Quantum Max Cut on a sawtooth ring of 8 triangles

On 16 qubits, hᵢⱼ = (1 − SWAPᵢⱼ)/2 projects on a singlet. Bound the top eigenvalue λ of Σ hᵢⱼ over the 24 edges 1–2, 1–3, 1–15, 1–16, 2–3, 3–4, 3–5, 4–5, 5–6, 5–7, 6–7, 7–8, 7–9, 8–9, 9–10, 9–11, 10–11, 11–12, 11–13, 12–13, 13–14, 13–15, 14–15, 15–16.

Bounds are rounded outwards (lower ones down, upper ones up). Percentages come from the printed bounds.

Any state's score bounds λ from below. A maximum cut, {1,2,4,5,6,8,9,10,12,13,14,16} | {3,7,11,15}, misses 1–2, 1–16, 4–5, 5–6, 8–9, 9–10, 12–13, 13–14, and scores 16/2 as a product state. Singlets on the matching 1–2, 3–4, 5–6, 7–8, 9–10, 11–12, 13–14, 15–16 leave 1/4 on the other edges, and score 8 + 16/4 = 12.

From above, a star of d edges has Σh ≤ (d+1)/2, so the positive parts of 2⟨h⟩ − 1 form a fractional matching. Its dual, yᵢ + yⱼ ≥ 1 with y = 1/2 on every vertex, gives λ ≤ (24 + 8)/2 = 16.

Squares of Hermitian operators are nonnegative, and expand by h² = h and {hᵢⱼ, hᵢₖ} = (hᵢⱼ + hᵢₖ − hⱼₖ)/2. Images are under the 16 symmetries generated by (2 16)(3 15)(4 14)(5 13)(6 12)(7 11)(8 10) and (1 3)(4 16)(5 15)(6 14)(7 13)(8 12)(9 11).
  (3 − 2(h₁,₂ + h₁,₃ + h₂,₃))² = 9 − 6(h₁,₂ + h₁,₃ + h₂,₃), weight 1, 8 images
The weighted sum is ≥ 0, with constant 8×9 = 72. Each coefficient of −h should reach 6:
  16 edges like 1–2: 6
  8 edges like 1–3: 6
So λ ≤ 72/6 = 12.

The matching state attains this, so λ = 12 exactly, and the stars are 33% off. At level k of a hierarchy, a semidefinite program finds the best sum of squares of degree-k polynomials in Paulis or swaps:
  Pauli level 1 (12 moments): λ ≤ 15.0001, 25% off
  swap level 1 (394 moments, 0.2 s): λ ≤ 12.00001, <0.001% off

Total spin 8 scores 0. For each lower total spin S, the top eigenvalue, and its bound from swap level 1 with ⟨hS²⟩ = S(S+1)⟨h⟩ imposed:
  S = 7, irrep [15,1], dimension 16 − 1 = 15: 3; bound 3.084
  S = 6, irrep [14,2], dimension 120 − 16 = 104: 5.842; bound 6.085
  S = 5, irrep [13,3], dimension 560 − 120 = 440: 8.294; bound 8.639
  S = 4, irrep [12,4], dimension 1820 − 560 = 1260: 10.099; bound 10.477
  S = 3, irrep [11,5], dimension 4368 − 1820 = 2548: 10.909; bound 11.704
  S = 2, irrep [10,6], dimension 8008 − 4368 = 3640: 11.411; bound 12.001
  S = 1, irrep [9,7], dimension 11440 − 8008 = 3432: 11.754; bound 12.001
  S = 0, irrep [8,8], dimension 12870 − 11440 = 1430: 12.000; bound 12.001
Only S = 0, 1 and 2 have bounds reaching λ.